A Landau-level droplet of eight spin-polarized fermions at L = 60 with Gaussian repulsion: bounds from smaller clusters

Eight spin-polarized fermions in the plane are restricted to one Landau level, with orbitals of angular momentum 0, 1, 2, … and total angular momentum L = 60, which leaves 3,319 states. A pair of relative angular momentum m (odd) has the energy V_m = (1/2)^m, as for a Gaussian potential in the lowest level. Bound the least interaction energy E.

Bounds are rounded outwards (lower ones down, upper ones up), the certificate's constant down, and the first term of each S(x) up. Gaps come from the printed numbers.

The energy is Σ V_m n_m, where n_m ≥ 0 is the mean number of pairs with that m, so conditions on the n_m bound it from below. The m of the 28 pairs sum to 8/2 times the part of L that isn't in the centre of mass, so Σ m n_m ≤ 8·60/2 = 240, a mean m ≤ 60/7. The optimum, on the convex hull of V_m, is n₇ = 6 and n₉ = 22, with V₇ = 1/128 and V₉ = 1/512, so E ≥ 6·(1/128) + 22·(1/512) → 0.08.

The guiding-centre structure factor at wave number √x is a mean square. Averaged over directions, that says S(x) = 4 exp(x/2) + Σ n_m L_m(x) ≥ 0, with Laguerre's L_m. With the first term rounded up, that optimum has S(0.4) ≈ 4.89 + 6·(−0.458) + 22·(−0.492) ≈ −8.7. Imposing it at 19 points up to x = 5 gives 1.24, at n₃ ≈ 7.67, n₅ ≈ 9.04, n₁₃ ≈ 7.51, n₁₉ ≈ 2.57 and n₂₁ ≈ 1.21 (rounded afterwards). The rounded certificate is V_m ≥ 0.2261 − 0.01265 m + 0.1793 L_m(0.4) + 0.1336 L_m(0.5) + 0.0673 L_m(1.2) for m = 1, 3, …, 59, so E ≥ 28·0.2261 − 0.01265·240 − 0.1793·4.89 − 0.1336·5.14 − 0.0673·7.29 ≥ 1.24.

Clusters give another bound. Let e_k(M) be the least energy of k particles with angular momentum M. Any k of the eight have the same energy per pair as the whole, and a mean internal M ≤ 60(k − 1)/7, so the lower convex hull of e_k over all M ≤ 60 bounds that energy. Only M near the mean are listed, but the hull also takes in the others, bounded by diagonalization or by the hull for k − 1.
k = 3, mean M ≤ 120/7: for M = 13 to 22, e₃ ≥ 0.0885, 0.0885, 0.0354, 0.0354, 0.0354, 0.0145, 0.0145, 0.0145, 0.0058, 0.0058. The hull rests on M = 15 and 18, so E ≥ (28/3)·[(2/7)·0.0354 + (5/7)·0.0145] ≥ 0.19.
k = 4, mean M ≤ 180/7: for M = 21 to 30, e₄ ≥ 0.2966, 0.1796, 0.1796, 0.1768, 0.1768, 0.0975, 0.0975, 0.0971, 0.0971, 0.0526. The hull rests on M = 22 and 26, so E ≥ (28/6)·[(1/14)·0.1796 + (13/14)·0.0975] ≥ 0.48.

From above, the best single configuration, in the orbitals 1, 2, 7, 8, 9, 10, 11, 12, has n₁, n₃, …, n₁₅ ≈ 3.77, 5.13, 2.78, 3.45, 3.29, 2.15, 1.40, 1.65 and, from all its unrounded n_m, E ≤ 2.65. Diagonalization gives 1.94, 6.78, 4.16, 2.63, 2.50, 2.44, 2.04, 1.58 and E ≤ 1.98.
bound | largest matrix | E ≥ | gap/1.98 | time
pairs | 1 | 0.08 | 96% | –
pairs and S(x) | 1 | 1.24 | 37% | 40 ms
k = 3 | 40 | 0.19 | 90% | 20 ms
k = 4 | 270 | 0.48 | 76% | 90 ms

For L = 57 to 62, the best of these methods, rerun at each L, put E in [1.39, 2.22], [1.34, 2.08], [1.29, 2.08], [1.24, 1.98], [1.19, 1.98], [1.14, 1.93].